Rabi model with a Stark term: bounds on ⟨a†a⟩

A doublet (σz = ±1, σ₊ = σ₋† = |↑⟩⟨↓|) couples to an untruncated oscillator a. In units of a's quantum,
H = a†a + 0.1σz − 0.1σz a†a + 0.8(a + a†)(σ₊ + σ₋).
Enclose ⟨a†a⟩ in the lowest of the states that H connects to |0,↓⟩ (no quanta).

Bounds are rounded outwards (lower ones down, upper ones up), and pivots are rounded down. Widths come from the printed numbers.

aσ₊ annihilates |0,↓⟩, and a†σ₊ and a†σ₋ alternately generate |0,↓⟩, |1,↑⟩, |2,↓⟩, |3,↑⟩, |4,↓⟩, …. In this chain d(n) = ⟨n|H|n⟩ and β(n) = ⟨n−1|H|n⟩², counting sites from 0.
|2j,↓⟩: d(2j) = 2j − 0.1 + 0.1(2j) = 2.2j − 0.1, β(2j) = 0.64(2j).
|2j+1,↑⟩: d(2j+1) = (2j+1) + 0.1 − 0.1(2j+1) = 1.8j + 1, β(2j+1) = 0.64(2j+1).
Thus d = −0.1, 1, 2.1, 2.8, 4.3, 4.6, 6.5, 6.4, … and β = 0, 0.64, 1.28, 1.92, 2.56, 3.2, 3.84, 4.48, ….

The lowest state is a trial state for H + εa†a, whose lowest level therefore obeys E(ε) ≤ E(0) + ε⟨a†a⟩. So E(0) is needed from above, and E(±ε) from below. The state ψ = (100, −74, 39, −19, 7, −3, 1) has Σψ² = 17417 and Σdψ² = −1000 + 5476 + 3194.1 + 1010.8 + 210.7 + 41.4 + 6.5 = 8939.5, and the links subtract 2(7400√0.64 + 2886√1.28 + 741√1.92 + 133√2.56 + 21√3.2 + 3√3.84) ≥ 20936.2, so ⟨H⟩ ≤ (8939.5 − 20936.2)/17417 ≤ −0.6887. Its own value of a†a, (5476 + 3042 + 1083 + 196 + 45 + 6)/17417 ≈ 0.565, is no bound.

For ε = 0.05, d(2j) = 2.3j − 0.1 and d(2j+1) = 1.9j + 1.05. For any weight q > 0, a link can lower the energy by at most qψ(n)² + (β/q)ψ(n−1)², by a completed square. So H ≥ diag R, with R(n) = d(n) − q(n) − β(n+1)/q(n+1) and q(0) = 0. The weights q(2j) = 0.64(2j) and q(2j+1) = 0.64(2j+1) give
R(2j) = 2.3j − 0.1 − 0.64(2j) − 1 = 1.02j − 1.1,
R(2j+1) = 1.9j + 1.05 − 0.64(2j+1) − 1 = 0.62j − 0.59.
Beyond site 6, R(n) ≥ R(7) = 1.27 ≥ x = −0.6623, so there the pivots of H − x, eliminated inwards by p(n) = d(n) − x − β(n+1)/p(n+1), are at least q(n). From q(7) = 4.48, rounding down:
p(6): 7.4623 − 4.48/4.48 → 6.4623
p(5): 5.5123 − 3.84/6.4623 → 4.918
p(4): 5.1623 − 3.2/4.918 → 4.5116
p(3): 3.6123 − 2.56/4.5116 → 3.0448
p(2): 2.8623 − 1.92/3.0448 → 2.2317
p(1): 1.7123 − 1.28/2.2317 → 1.1387
p(0): 0.5623 − 0.64/1.1387 → 0.0002
All are positive, so E(0.05) ≥ −0.6623.

For ε = −0.05, d(2j) = 2.1j − 0.1 and d(2j+1) = 1.7j + 0.95. The same q gives R(2j) = 0.82j − 1.1 and R(2j+1) = 0.42j − 0.69. Beyond site 6, R(n) ≥ R(7) = 0.57 ≥ x = −0.7187, and from q(7) = 4.48:
p(6): 6.9187 − 4.48/4.48 → 5.9187
p(5): 5.0687 − 3.84/5.9187 → 4.4199
p(4): 4.8187 − 3.2/4.4199 → 4.0947
p(3): 3.3687 − 2.56/4.0947 → 2.7435
p(2): 2.7187 − 1.92/2.7435 → 2.0188
p(1): 1.6687 − 1.28/2.0188 → 1.0346
p(0): 0.6187 − 0.64/1.0346 → 0.0001
So E(−0.05) ≥ −0.7187.

Hence ⟨a†a⟩ ≥ (−0.6623 + 0.6887)/0.05 = 0.528 and ⟨a†a⟩ ≤ (−0.6887 + 0.7187)/0.05 = 0.6. With more digits in the energies, and ⟨a†a⟩ ≈ 0.563 as the scale:
last site kept | ε | lower | upper | width/⟨a†a⟩
3 | ±0.1 | 0.34 | 0.87 | 0.94
3 | ±0.01 | −1.37 | 2.57 | 7.0
3 | ±0.001 | −19.0 | 20.2 | 70
6 | ±0.1 | 0.51 | 0.63 | 0.21
6 | ±0.01 | 0.554 | 0.573 | 0.034
6 | ±0.001 | 0.527 | 0.599 | 0.13
11 | ±0.1 | 0.51 | 0.63 | 0.21
11 | ±0.01 | 0.557 | 0.570 | 0.023
11 | ±0.001 | 0.5626 | 0.5638 | 0.0021

The curvature −E″(0) ≈ 1.2 adds about 1.2|ε| to the width at small ε, while errors in the energies are divided by |ε|. From the row with last site 11 and ε = ±0.001, 0.5626 ≤ ⟨a†a⟩ ≤ 0.5638.